Classical Heisenberg spins on the square-kagome lattice, with J₁, J₂, J₃ and J₆

The infinite square-kagome lattice has sites (−1,−1), (1,−1), (−1,1), (1,1) of type A and (3,0), (0,3) of type B, repeated with periods (6,0) and (0,6), with metric R² = x² + y². Each site has a classical unit vector S in three dimensions, and H = Σ J Sᵢ·Sⱼ, counting each pair once, with couplings labelled by symmetry class.

class | R² | example | pairs per site
1 | 4 | (−1,1) to (1,1), A–A | 2/3
2 | 5 | (1,1) to (3,0), A–B | 4/3
3 | 8 | (−1,−1) to (1,1), A–A | 1/3
6 | 18 | (3,0) to (0,3), B–B | 2/3

Bound the ground-state energy per site, E₀, for (J₁, J₂, J₃, J₆) = (10, 3, 6, −2), (4, 2, 1, 1), (12, −9, 4, −5) and (20, 15, 9, 2).

Decimal bounds are rounded outwards (lower ones down, upper ones up). Gaps come from the printed bounds.

The Luttinger–Tisza method relaxes |S| = 1 on every site to ⟨|S|²⟩ = 1 on average. The energy is then a quadratic form in Fourier modes, so E₀ ≥ min λ(k), where λ is the lowest eigenvalue of Λ = ½ Σ J e^(ik·r), summed over the separations r from one sublattice to another. Here k·r = ux + vy, and the sublattices are those of (1,1), (1,−1), (−1,1), (−1,−1), (0,3) and (3,0). The nonzero upper entries are
Λ₁₂ = Λ₃₄ = (1/2)J₁ e^(−2iv)
Λ₁₃ = Λ₂₄ = (1/2)J₁ e^(−2iu)
Λ₁₄ = (1/2)J₃ e^(i(−2u−2v))
Λ₁₅ = (1/2)J₂ e^(i(−u+2v))
Λ₁₆ = (1/2)J₂ e^(i(2u−v))
Λ₂₃ = (1/2)J₃ e^(i(−2u+2v))
Λ₂₅ = (1/2)J₂ e^(i(−u−2v))
Λ₂₆ = (1/2)J₂ e^(i(2u+v))
Λ₃₅ = (1/2)J₂ e^(i(u+2v))
Λ₃₆ = (1/2)J₂ e^(i(−2u−v))
Λ₄₅ = (1/2)J₂ e^(i(u−2v))
Λ₄₆ = (1/2)J₂ e^(i(−2u+v))
Λ₅₆ = 2J₆ cos 3u cos 3v

Symmetric points of the zone, with some exact eigenvalues, are:
k₁ = (0°, 0°): −2J₆, −J₃/2 (×2), (J₃ − 2J₁)/2, and two more
k₂ = (30°, 0°): −J₃/2, (J₃ − 2J₁)/2, and four more
k₃ = (30°, 30°): (J₃ − 2J₁)/2, (2J₁ + J₃)/2, and four more

For (10, 3, 6, −2), in terms of each class's mean C = ⟨Sᵢ·Sⱼ⟩, the energy per site is E = (20/3)C₁ + 4C₂ + 2C₃ − (4/3)C₆ ≥ −14. A squared sum of the spins a, b, c, … of a cluster is never negative, and averaging it over the cluster's symmetry images constrains these means. Brackets give the classes of its pairs. Elaborate squares can do better than simple ones, but are listed only where they match the best bound from λ.
On the triangle a (1,−1), b (3,0), c (1,1) [ac in class 1; ab, bc in 2], L₁ = ⟨|a + b + c|²⟩ = 3 + 2C₁ + 4C₂ ≥ 0.
On the square a (−1,−1), b (1,−1), c (−1,1), d (1,1) [ab, ac, bd, cd in 1; ad, bc in 3], ⟨|a + b + c + d|²⟩ = 4 + 8C₁ + 4C₃, so L₂ = 1 + 2C₁ + C₃ ≥ 0. So E + 7 = L₁ + 2L₂ + (2/3)(1 + C₁) + (4/3)(1 − C₆) ≥ 0.
In floating point, λ = −7, −7, −7 at the symmetric points. The least found is −7, at every k sampled.
Lyons and Kaplan fix ⟨|S|²⟩ on each type of site, so a shift of Λ’s diagonal that sums to zero costs unit spins nothing. Adding 7/10 on A and −7/5 on B lifts the least λ to −63/10, at every k sampled. A grid of N steps along each reciprocal period misses at most B(2π/N)²/8, where B sums bounds on Λ's second derivatives in those phases. With B = 10/3, the grid N = 512 (refined only where needed, in interval arithmetic) has the least λ = −63/10, and so proves E₀ ≥ −6.3001, in 10 s.
Coplanar spins at azimuth k·r + φ on the site at r (one φ for each sublattice), with k = (0°, 0°), φ = (0°, 162.7°, 162.7°, 0°, −98.6°, −98.6°), all at polar angle 90° (as whenever none is given), have C = (−0.954761, −0.150398, 1, 1) and E ≤ −6.2999. So −6.3001 ≤ E₀ ≤ −6.2999. Relative to the size of the upper bound, the gaps were 122% (bonds), 11% (squares) and 0.0032% (Lyons–Kaplan, all from the grid and rounding).

For (4, 2, 1, 1), E = (8/3)C₁ + (8/3)C₂ + (1/3)C₃ + (2/3)C₆ ≥ −19/3.
On a (−1,−1), b (1,−1), c (3,0), d (−1,1), e (1,1), f (0,3) [ab, ad, be, de in 1; bc, ce, df, ef in 2; ae, bd in 3; ac, af, bf, cd in a further class 5, with R² = 17; cf in 6], ⟨|b + 2c + d + 3e + 2f − a|²⟩ = 20 + 8C₁ + 32C₂ − 4C₃ + 8C₆, so L₃ = 5 + 2C₁ + 8C₂ − C₃ + 2C₆ ≥ 0. So E + 3 = (2/3)L₂ + (1/3)L₃ + (2/3)(1 + C₁) ≥ 0.
Here λ = −7/2, −7/2, −7/2 at the symmetric points. The least found is −7/2, at every k sampled. That is weaker than the bound so far.
Adding 1/2 on A and −1 on B lifts the least λ to −3, at every k sampled.
Collinear spins with k = (0°, 0°), φ = (0°, 180°, 180°, 0°, 180°, 0°) have C = (−1, 0, 1, −1) and E = −3. So E₀ = −3. The gaps were 111% (bonds) and 0 (squares).

For (12, −9, 4, −5), E = 8C₁ − 12C₂ + (4/3)C₃ − (10/3)C₆ ≥ −74/3.
On the sites of L₁, L₄ = ⟨|a − b + c|²⟩ = 3 + 2C₁ − 4C₂ ≥ 0.
On a (1,−1), b (−3,0), c (−1,1), d (1,1), e (0,3) [ad, cd in 1; bc, ce, de in 2; ac in 3; ab, ae, bd in 5; be in 6], ⟨|a + b + c + d − 2e|²⟩ = 8 + 4C₁ − 6C₂ + 2C₃ − 4C₆, so L₅ = 4 + 2C₁ − 3C₂ + C₃ − 2C₆ ≥ 0. So E + 118/9 = (8/9)L₂ + (8/3)L₄ + (4/9)L₅ + (22/9)(1 − C₆) ≥ 0.
Here λ = −15.4929, −10.0554, −10.0554 at the symmetric points. The least found is −15.4929, at k₁. That is weaker than the bound so far. The eigenvector at (0°, 0°) would need |S|² = (0.2355, 0.2355, 0.2355, 0.2355, 2.5290, 2.5290) on the sublattices.
Adding −9/4 on A and 9/2 on B lifts the least λ to −49/4, at every k sampled. With B = 9, the grid N = 512 has the least λ = −49/4, and so proves E₀ ≥ −12.2502, in 10 s.
Coplanar spins with k = (0°, 0°), φ = (0°, −136°, −136°, 0°, −68°, −68°) have C = (−0.7193398, 0.3746066, 1, 1) and E ≤ −12.2499. So −12.2502 ≤ E₀ ≤ −12.2499. The gaps were 101% (bonds), 7.0% (squares) and 0.0024% (Lyons–Kaplan, all from the grid and rounding).

For (20, 15, 9, 2), E = (40/3)C₁ + 20C₂ + 3C₃ + (4/3)C₆ ≥ −113/3. Better, E + 18 = (11/3)L₁ + (7/3)L₂ + (2/3)L₃ + (4/3)(1 + C₃) ≥ 0.
Here λ = −31/2, −17.4178, −17.4178 at the symmetric points. The least found is −17.4178, at k₂ and k₃. With B = 26/3, the grids N = 8, 64, 8192 each have the least λ = −17.4178, and so prove E₀ ≥ −18.09, −17.429, −17.4179, in 6 s. The eigenvector at (30°, 6.7°) would need |S|² in about the ratio 0.34 : 0.34 : 0.34 : 0.34 : 0 : 1 on the sublattices.
Adding −33/20 on A and 33/10 on B lifts the least λ to −17.1516, at k₂ and k₃. With B = 26/3, the grid N = 8192 has the least λ = −17.15159, and so proves E₀ ≥ −17.1516, in 10 s.
Coplanar spins with k = (30°, −30°), φ = (0°, 30°, −30°, 180°, −135°, 135°) have C = (0, −0.707107, −1, 0) and E ≤ −17.1421. Noncoplanar spins with k = (30°, 30°), φ = (0°, 150°, −30°, −60°, 105°, −165°) and polar angles (74.6°, 105.4°, 105.4°, 74.6°, 90°, 90°) have C = (−0.07052, −0.68172, −0.85896, 0) and E ≤ −17.1515. So −17.1516 ≤ E₀ ≤ −17.1515. The gaps were 120% (bonds), 4.9% (squares), 1.6% (Luttinger–Tisza) and 0.00058% (Lyons–Kaplan, all from the grid and rounding).